Where the heavier nuclei go in HeH₄⁵⁺ as a piece of the diamond lattice

Sites 1–5 are fixed at (0,0,0), (1,1,1), (2,2,0), (3,3,1) and (4,4,0), in units of 0.7/√3. Arrangement I has He on 1; II has He on 2; III has He on 3. The other sites hold protons. An electron in ℝ³ has H = −½Δ − Σ Zᵢ/rᵢ in atomic units, Zᵢ being the 5 charges and rᵢ its distances to them. How do I, II and III rank by the ground energy E, and by E + U with the nuclear repulsion U?

Bounds are rounded outwards (lower ones down, upper ones up). Differences and the percentage come from the printed bounds.

First, each one's point group, its repulsion, and the upper bound from an atomic orbital exp(−Zᵢrᵢ) on the best site:
I (Cs): U = 5/0.7 + 4/√(3.92/3) + 3/√(9.31/3) + 2/√(15.68/3) is in [13.2199, 13.2200]. Site 1 feels the potential 1/0.7 + 1/1.14 + 1/1.76 + 1/2.29 ≈ 3.31, and gives E ≤ −5.06.
II (Cs): U = 6/0.7 + 4/√(3.92/3) + 3/√(9.31/3) + 1/√(15.68/3) is in [14.2110, 14.2111]. Site 2 feels the potential 2/0.7 + 1/1.14 + 1/1.76 ≈ 4.30, and gives E ≤ −5.85.
III (C₂v): U = 6/0.7 + 5/√(3.92/3) + 2/√(9.31/3) + 1/√(15.68/3) is in [14.5182, 14.5183]. Site 3 feels the potential 2/0.7 + 2/1.14 ≈ 4.61, and gives E ≤ −6.13.

By Lieb's monotonicity theorem, E can't fall if none of the 10 distances shrinks. No matching of equal nuclei does that for any two of I, II and III.

Write E = −k²/2. Relative to −½Δ + k²/2, each k/rᵢ has the eigenvalue 1/n on the nth shell of Sturmians (hydrogen orbitals with exponent k) about its site. Raising these to 1/(N+1) past shell N can only strengthen the attraction, and dropping them only weaken it, so finite matrices enclose E (Birman–Schwinger). The table has these enclosures, and how many of the 3 pairs they order.
N | I | II | III | by E | by E+U | time
2 | [−6.41, −4.54] | [−6.79, −5.03] | [−6.88, −5.21] | 0 | 0 | 70 ms
4 | [−5.84, −5.53] | [−6.34, −6.06] | [−6.52, −6.30] | 2 | 2 | 90 ms
6 | [−5.774, −5.688] | [−6.284, −6.207] | [−6.476, −6.420] | 3 | 3 | 0.2 s
8 | [−5.759, −5.722] | [−6.271, −6.237] | [−6.466, −6.441] | 3 | 3 | 0.5 s
11 | [−5.751, −5.736] | [−6.265, −6.250] | [−6.462, −6.450] | 3 | 3 | 3.0 s

With the best bounds above, the differences in E are II − III in [0.185, 0.212] and I − II in [0.499, 0.529]. So III < II < I. The widest enclosure is 2.1% of the least difference between III and I, 0.699. The differences in E + U are II − I in [0.462, 0.493] and III − II in [0.095, 0.123]. So I < II < III.